Bounds on the charge gap of an acyclic C₁₂H₁₄ non-Kekulé diradical in the Hubbard model

The molecule is C₁₂H₁₄, with the SMILES [CH2]C(=C)C(=C)C([CH2])=CC=CC=C. Its 12 carbons, numbered in that order, have one π orbital each, and the 11 bonds are 1–2–3, 4–5, 6–7, 8–9–10–11–12, 2–4, 4–6 and 6–8. The Hamiltonian is H = −t Σ hᵢⱼ + U Σ nᵢ↑nᵢ↓, where hᵢⱼ = Σσ (c†ᵢσ cⱼσ + h.c.) hops along a bond. Here t = 1 and U = 8, so energies are in units of t.

E(N) is the lowest energy of this finite lattice model with N π electrons and any spin. We bound Δ = E(13) + E(11) − 2E(12), the model's ionization energy less its electron affinity.

Bounds are rounded outwards (lower ones down, upper ones up). Differences and percentages come from the printed numbers.

The Hückel levels are ±2.1813, ±1.7600, ±1.4142, ±0.8995, ±0.5792 and 0 (twice), so 12 free electrons leave an open shell, with two in the two orbitals at 0. The graph is bipartite, so particle–hole symmetry gives E(13) = E(11) + 8.

energy | N = 11 | N = 12 | N = 13 | second difference
free electrons | −13.6684 | −13.6684 | −13.6684 | 0.0000
least interaction energy | 0 | 0 | 8 | 8
best determinant found (upper bounds) | −3.746 | −2.699 | 4.254 | 5.906
Lanczos vector (upper bounds) | −5.132 | −3.568 | 2.868 | 4.872

The Lanczos vectors have spins 1/2, 1 and 1/2. To prove Δ > 0, lower bounds on E(11) and E(13) must add up to more than 2×(−3.568) = −7.136. For each N we minimize ⟨H⟩ over moments for which ⟨A†B⟩ is a positive semidefinite matrix and ⟨A†(Σnᵢ − N)⟩ = 0, averaging over the symmetry (1↔3), and verify the dual solution in interval arithmetic. For N = 11 and 13 every multiplet has a member with total Sᶻ = ½, so that is fixed too. Rung 0 draws A and B from 1, cᵢσ, nᵢ, nᵢ↑nᵢ↓, cᵢ↑cᵢ↓ and the spins Sᵢ, and each later rung adds a family, all together with adjoints, spin-rotated images and i ↔ j.

rung | added | most moments | seconds | E(11) ≥ | E(12) ≥ | E(13) ≥ | Δ ≥ | Δ ≤
0 | – | 758 | 1.5 | −13.669 | −13.669 | −5.669 | −12.202 | 25.074
1 | nᵢ↓cᵢ↑ on the 12 atoms | 1092 | 2.0 | −6.913 | −4.697 | 1.087 | 1.310 | 7.130
2 | Sᶻᵢcⱼ↑ + S⁻ᵢcⱼ↓ on the 11 bonds | 2198 | 10 | −6.027 | −4.044 | 1.973 | 3.082 | 5.824
3 | Sᶻᵢcₖ↑ + S⁻ᵢcₖ↓ on the 13 pairs i, k two bonds apart | 4357 | 56 | −5.777 | −3.741 | 2.223 | 3.582 | 5.218

Rung 1 is the first to prove Δ > 0. By the last, 12 electrons are favoured over both 11 and 13 for every chemical potential between −3.568 + 5.777 = 2.209 and 2.223 + 3.568 = 5.791. Rung 2 shows that the determinants' 5.906 is too high. The last brackets on the three energies are 0.645, 0.173 and 0.645 wide, which makes that on Δ 1.636 wide, or 34% of the trial states' |Δ|.

Rung 2 gives these bounds when it is told less about the sector.

rung 2 with | E(11) ≥ | E(12) ≥ | E(13) ≥ | Δ ≥ | Δ ≤
no condition on Sᶻ | −6.051 | −4.044 | 1.949 | 3.034 | 5.824
only ⟨Σnᵢ⟩ = N | −6.051 | −4.044 | 1.949 | 3.034 | 5.824

These are some of the last rung's uncertified moments, with the symmetry-averaged trial states' in brackets.

moment | N = 11 | N = 12 | N = 13
⟨n₁⟩ | 0.951 (0.994) | 1.000 (1.000) | 1.049 (1.006)
⟨n₂⟩ | 0.896 (0.979) | 1.000 (1.000) | 1.104 (1.021)
⟨n₄⟩ | 0.867 (0.922) | 1.000 (1.000) | 1.133 (1.078)
⟨n₅⟩ | 0.945 (0.967) | 1.000 (1.000) | 1.055 (1.034)
⟨n₆⟩ | 0.865 (0.813) | 1.000 (1.000) | 1.135 (1.187)
⟨n₇⟩ | 0.945 (0.916) | 1.000 (1.000) | 1.055 (1.085)
⟨n₈⟩ | 0.889 (0.800) | 1.000 (1.000) | 1.111 (1.200)
Σ⟨nᵢ↑nᵢ↓⟩ | 0.318 (0.338) | 0.415 (0.398) | 1.318 (1.338)

For other values of U rung 2 gives:

U | E(11) | E(12) | E(13) | Δ ≥ | trial Δ | Δ ≤
1 | [−11.592, −11.474] | [−11.237, −11.106] | [−10.592, −10.474] | 0.028 | 0.264 | 0.526
2 | [−10.044, −9.737] | [−9.315, −9.043] | [−8.044, −7.737] | −0.002 | 0.612 | 1.156
4 | [−8.014, −7.371] | [−6.685, −6.214] | [−4.014, −3.371] | 0.400 | 1.686 | 2.628
16 | [−4.614, −3.690] | [−2.163, −1.860] | [11.386, 12.310] | 10.492 | 12.340 | 12.946